The best shape of cluster for the ionic Hubbard model on the Union Jack lattice at n = 1

Spin-½ electrons move on an infinite two-dimensional lattice with sites A and B in each cell. Each cell's bonds, with the far end's cell offset in brackets, are of two types:
  α (half-diagonals): A–B, B–A(1,0), B–A(0,1), B–A(1,1), with t = 1
  β (sides): A–A(1,0), A–A(0,1), with t = 0.5
Coordination numbers are 8 for A, and 4 for B.

  H = −Σ_bonds t T_ij + Σ_sites [U d_i + ε n_i],

with T_ij = Σ_σ (c†_iσ c_jσ + h.c.), n_i = n_i↑ + n_i↓ and d_i = n_i↑ n_i↓. Here U = 4; ε = 3 on A; ε = −3 on B. There is n = 1 electron per site, and e is the ground-state energy per site.

Which of these clusters of six sites gives the highest lower bound on e? Sites are named by position, so B10 is site B of cell (1,0).
  (a) A00 A01 B02 A11 A12 A22
  (b) B02 B10 A11 A12 B21 A22
  (c) A01 B01 A02 A10 A11 A21
  (d) A01 B01 A10 A11 B11 A21
  (e) A01 B01 A10 B10 A11 B11
  (f) B00 A01 B01 B10 A11 B11
  (g) A00 B00 A01 B01 A02 A11
  (h) B00 A01 B01 A10 B10 A11
  (i) A00 B00 A01 B01 A10 A11

Bounds are rounded outwards (lower ones down, upper ones up). Gaps come from the printed numbers.

Averaging a ground state over the lattice's symmetries keeps its energy and gives equivalent terms equal means. So if a cluster operator h has the same total coefficient, for each type of term, as one cell of H − μ Σ n_i, then 2e − 2μ = ⟨h⟩, which is at least the lowest level λ of h over all sectors of particle number and Sᶻ. Each bound has its own best μ, and a cluster's means refer to a mixture of the lowest states of h with the right density. A cell has four α bonds and two β bonds, so with the sites numbered as listed, equal weights are:
cluster | bonds | shape | weight of a bond (α, β) | of a site (A, B)
(a) | α 35, β 12 24 45 56 | tree | 4, 1/2 | 1/5, 1
(b) | α 14 23 56, β 34 46 | tree | 4/3, 1 | 1/3, 1/3
(c) | α 12 23 25, β 13 15 45 56 | two triangles, two dangling sites | 4/3, 1/2 | 1/5, 1
(d) | α 12 24 45 56, β 14 34 46 | two triangles, one dangling site | 1, 2/3 | 1/4, 1/2
(e) | α 12 25 34 45 56, β 15 35 | two triangles, one dangling site | 4/5, 1 | 1/3, 1/3
(f) | α 12 15 23 35 45 56, β 25 | two triangles, two dangling sites | 2/3, 2 | 1/2, 1/4
(g) | α 12 23 26 34 45 46, β 13 35 36 | four triangles | 2/3, 2/3 | 1/4, 1/2
(h) | α 12 14 16 23 36 45 56, β 26 46 | four triangles | 4/7, 1 | 1/3, 1/3
(i) | α 12 23 25 26 34 46, β 13 15 36 56 | five triangles | 2/3, 1/2 | 1/4, 1/2

Upper bounds come from trial states. Uncorrelated sites, filled at random so as to minimize just the on-site terms, have energy −1. A Hartree–Fock state with no appreciable local spins and about equal densities on equivalent sites gives e ≤ −2.0319. Separate strips holding 7/9 of the bonds, in matrix-product states of bond dimension 50, give e ≤ −1.9188. A gap is the distance from a lower bound to −2.0319, relative to the energy −1 + 2.0319 = 1.0319 gained over the uncorrelated sites.

Each bound is at its best μ. N lists the particle numbers in one optimal mixture, with uncertified probabilities.
cluster | equal weights | optimized weights | gap | N | seconds
(a) | −4.1524 | −3.8370 | 175% | 2 (0.006), 3 (0.021), 4 (0.753), 5 (0.149), 6 (0.048), 7 (0.017), 8 (0.006) | 1
(b) | −3.8497 | −3.8301 | 174% | 6 | 0.3
(c) | −2.6706 | −2.4380 | 39% | 2 (0.124), 3 (0.014), 4 (0.815), 5 (0.028), 6 (0.015), others (0.004) | 0.7
(d) | −2.9435 | −2.7718 | 72% | 4 (0.13), 5 (0.81), 6 (0.06) | 0.4
(e) | −2.9635 | −2.4433 | 40% | 6 | 0.5
(f) | −2.5053 | −2.3037 | 26% | 7 (0.89), 8 (0.11) | 0.5
(g) | −2.4535 | −2.4087 | 37% | 4 (0.23), 5 (0.70), 6 (0.07) | 0.3
(h) | −2.6047 | −2.4223 | 38% | 6 | 0.4
(i) | −2.3819 | −2.2041 | 17% | 4 (0.12), 5 (0.88) | 0.5

Cluster (i) is best either way. Reweighting helps (e) most, by 0.5202.

The weights of (a), at μ = 0.66, round to
  h = −4 T_35 − 0.5 T_45 − 0.5 T_56 + 4.01 d_5 − 0.01 d_6 + 4 d_3 + 0.02 n_4 + 2.3 n_5 + 0.02 n_6 − 3.66 n_3.
With 0, 1, 2, … electrons the lowest levels are about 0.00, −5.69, −8.997, −8.997, −8.997, −8.997, −8.997, −8.994, −8.994, −8.976, −8.960, −3.00, 5.36. The proved minimum gives e ≥ [−8.9966 + 0.66 × 2]/2 = −3.8383. A separate certificate, not shown, has less rounded coefficients, and its own minimum over all particle numbers gives −3.8370.

The weights of (f), at μ = 0.84, round to
  h = −0.01(T_12 + T_23)/2 − 2(T_15 + T_35)/2 − 1.99(T_45 + T_56)/2 − T_25 + 0.57 d_2 + 3.43 d_5 + 2.14(d_1 + d_3)/2 + 1.86(d_4 + d_6)/2 − 0.07 n_2 + 2.23 n_5 − 2.05(n_1 + n_3)/2 − 1.79(n_4 + n_6)/2.
The levels are about 0.00, −2.03, −3.85, −4.73, −5.55, −6.19, −6.287, −6.290, −6.289, −6.285, −5.89, −1.81, 4.64. The proved minimum gives e ≥ [−6.2903 + 0.84 × 2]/2 ≥ −2.3052. A separate certificate with less rounded coefficients gives −2.3037.

For (i), at μ = 3.39, h is the sum over rows of the coefficient times the average of the operators.
operators | equal share | mean at equal shares (uncertified) | optimized coefficient, rounded
T_ij on α bonds, total −4:
  T_12, T_25 | 1/3 | 0.98 | −1.8
  T_23, T_26 | 1/3 | 0.68 | −1.97
  T_34, T_46 | 1/3 | 0.97 | −0.23
T_ij on β bonds, total −1:
  T_13, T_56 | 1/2 | 0.62 | −0.48
  T_15 | 1/4 | −0.12 | −0.29
  T_36 | 1/4 | 0.12 | −0.23
d_i on A, total 4:
  d_1, d_5 | 1/2 | 0.02 | 1.46
  d_3, d_6 | 1/2 | 0.03 | 2.54
d_i on B, total 4:
  d_2 | 1/2 | 0.52 | 4
  d_4 | 1/2 | 0.68 | 0
n_i on A, total −0.39:
  n_1, n_5 | 1/2 | 0.40 | −0.21
  n_3, n_6 | 1/2 | 0.45 | −0.18
n_i on B, total −6.39:
  n_2 | 1/2 | 1.47 | −6.26
  n_4 | 1/2 | 1.67 | −0.13
The levels are about 0.00, −6.83, −10.76, −10.98, −11.186, −11.189, −11.187, −10.93, −10.61, −9.64, −8.61, −7.10, −5.56. The proved minimum gives e ≥ [−11.1890 + 3.39 × 2]/2 = −2.2045. A separate certificate with less rounded coefficients gives −2.2041. Equal weights let ⟨T_13⟩ exceed ⟨T_15⟩ by 0.74, and the optimum brings both to about 0.23.

The gap 0.1722 of (i) splits among the terms of H by the difference of their uncertified means:
term | coefficient per site | mean in the bound | in the best trial state | part of the gap
T_ij on α bonds | −2 | 0.8074 | 0.6544 | 0.306
T_ij on β bonds | −0.5 | 0.2284 | 0.2584 | −0.015
d_i on A | 2 | 0.0169 | 0.0240 | 0.014
d_i on B | 2 | 0.5884 | 0.7140 | 0.251
n_i on A | 1.5 | 0.4381 | 0.3100 | −0.192
n_i on B | −1.5 | 1.5619 | 1.6900 | −0.192

Two shapes can share H, each adding its own λ. Pairing (i) with (f) gives −2.1965, and pairing it with (a), (b), (c), (d), (e), (g) or (h) gains nothing at this precision.

Result: −2.1965 ≤ e ≤ −2.0319, a gap of 16%. The lower bound comes from pairing (i) with (f), by a separate certificate that is not shown.

With U tripled, the optimized bounds become (a) −2.2819, (b) −2.2809, (c) −0.9357, (d) −1.1193, (e) −0.9327, (f) −0.7957, (g) −0.7402, (h) −0.7345 and (i) −0.6791, so the lead is unchanged.